The Ising ferromagnet in a field on a two-dimensional net with coordination 2, 3 and 5, from its Lee–Yang zeros

The infinite net has sites A to E in each cell (r₁,r₂). The bonds are A–C, A–D, A–E(0,−1), B–E, B–E(0,−1), C–D, C–E(−1,0), D–E and their translates, where a bare letter means cell 0. Relative to all spins up, each bond of unlike spins has weight u = e^(−2βJ) = 3/5, and each down spin z = e^(−2βh) = 1/3. Bound p = lim (ln Z)/N per site.

Bounds are rounded outwards (lower ones down, upper ones up), and the table's gaps come from the printed numbers.

By Lee and Yang all zeros lie at z = e^(iθ), so p is the mean of g(x) = ½ ln(4/9 + (1/3)x) over x = 2 − 2cos θ in [0, 4], and g's derivatives alternate in sign. The cluster expansion p = Σ bₖzᵏ gives cₖ = ⟨cos kθ⟩ = −k bₖ, and then ⟨x⟩ = 2 − 2c₁, ⟨x²⟩ = 6 − 8c₁ + 2c₂, and so on.

A cell has one site of coordination 2, three sites of coordination 3 and one site of coordination 5, eight bonds, one triangle and no four-rings. Expanding the density of down spins on Weitz's tree of self-avoiding walks gives, per cell of five sites:
5b₁ = u² + 3u³ + u⁵, so c₁ ≈ −0.2172
5b₂ = (5/2)u⁴ + 2u⁵ − (3/2)u⁶ − 2u⁷ − 3u⁸ − (1/2)u¹⁰, so c₂ ≈ −0.1201
5b₃ = u³ + u⁵ + (19/3)u⁶ − 4u⁷ − 11u⁸ − 9u⁹ + 2u¹⁰ + 9u¹¹ + 3u¹² + 3u¹³ + (1/3)u¹⁵, so c₃ ≈ −0.1543
5b₄ = 3u⁶ + 16u⁷ − (31/4)u⁸ − 48u⁹ − 32u¹⁰ + 32u¹¹ + (285/4)u¹² + 16u¹³ − 16u¹⁴ − 12u¹⁵ − (33/2)u¹⁶ − 4u¹⁷ − 3u¹⁸ − (1/4)u²⁰, so c₄ ≈ −0.03899
5b₅ = 6u⁶ + 12u⁷ + 10u⁸ − 36u⁹ − (589/5)u¹⁰ − 73u¹¹ + 157u¹² + 316u¹³ + 60u¹⁴ − (1122/5)u¹⁵ − 171u¹⁶ − 96u¹⁷ + 23u¹⁸ + 75u¹⁹ + 28u²⁰ + 24u²¹ + 5u²² + 3u²³ + (1/5)u²⁵, so c₅ ≈ −0.08393
The next cₖ are about 0.0145, 0.0138, 0.0452, 0.0366, 0.0346, 0.0280, −0.00426, −0.00663.

For k = 0, 1, …, the moments mₖ = ⟨xᵏ⟩ begin 1, 38036/15625, then about 7.49711, 25.3825, 89.9888, 327.666. The means of (4 − x)xᵏ begin 24464/15625, then about 2.24011, 4.60592, 11.5412, 32.2893. These means, and the rules and series below, use the unrounded cₖ.

A Gauss, Radau or Lobatto rule replaces the spectrum by a few weighted nodes with the same moments up to order K, fixing none, one or both ends of x's range as nodes. The others are the roots of a polynomial that is orthogonal under the weight which vanishes at those ends. The rule integrates a Hermite interpolant of g, whose remainder has one sign, so rules with a node at 0 give lower bounds and the others upper bounds.
K = 1: Lobatto gives 0.3914 g(0) + 0.6086 g(4) ≈ −0.159 + 0.175, so p ≥ 0.016.
   Gauss gives g(2.434), so p ≤ 0.114.
K = 2: Radau gives 0.2096 g(0) + 0.79042 g(3.0798) ≈ −0.0850 + 0.1525, so p ≥ 0.067.
   Radau gives 0.60940 g(1.4307) + 0.3906 g(4) ≈ −0.0250 + 0.1124, so p ≤ 0.088.
K = 3: Lobatto gives 0.11905 g(0) + 0.56047 g(2.056) + 0.32048 g(4) ≈ −0.0483 + 0.0342 + 0.0922, so p ≥ 0.0781.
   Gauss, from the roots of x² − 4.5392x + 3.5526, gives 0.43486 g(1.0053) + 0.5651 g(3.534) ≈ −0.0541 + 0.1367, so p ≤ 0.0826.
K = 4: Radau, from the roots of x² − 5.153x + 5.443, gives 0.07279 g(0) + 0.44286 g(1.4832) + 0.4843 g(3.670) ≈ −0.02951 − 0.01397 + 0.12386, so p ≥ 0.0803.
   Radau, from the roots of x² − 3.5344x + 2.1150, gives 0.3229 g(0.7632) + 0.42357 g(2.7712) + 0.2535 g(4) ≈ −0.05785 + 0.06639 + 0.07293, so p ≤ 0.0815.

Gaps are relative to the last row's midpoint, p ≈ 0.0811, and some odd K are skipped.
K | p ≥ | p ≤ | gap/p
5 | 0.08095 | 0.08123 | 0.35%
6 | 0.081093 | 0.081164 | 0.088%
7 | 0.081129 | 0.081148 | 0.023%
8 | 0.0811392 | 0.0811441 | 0.0060%
10 | 0.08114246 | 0.08114281 | 0.00043%
12 | 0.081142692 | 0.081142718 | 3.2×10⁻⁵%
These rules and 13 exact moments took 2 s. The cluster expansion begins with about 0.07238 + 0.006670 + 0.001905 + 0.0001203 ≈ 0.08108. Over a range of z, K = 8 gives:
z | p ≥ | p ≤
1/10 | 0.022368 | 0.022369
1/4 | 0.058896 | 0.058898
1/3 | 0.081139 | 0.081145
1/2 | 0.13095 | 0.13109
3/4 | 0.2210 | 0.2240
9/10 | 0.280 | 0.292

The magnetization is M = ⟨(8/9)/(4/9 + (1/3)x)⟩. That function's derivatives have the opposite signs, so the K = 12 rules swap sides and give 0.81554121 ≤ M ≤ 0.81554183. Using only |cₖ| ≤ 1 beyond order 12 would leave a gap of 1.4×10⁻⁷ in p, 5.4 times the one in the row K = 12.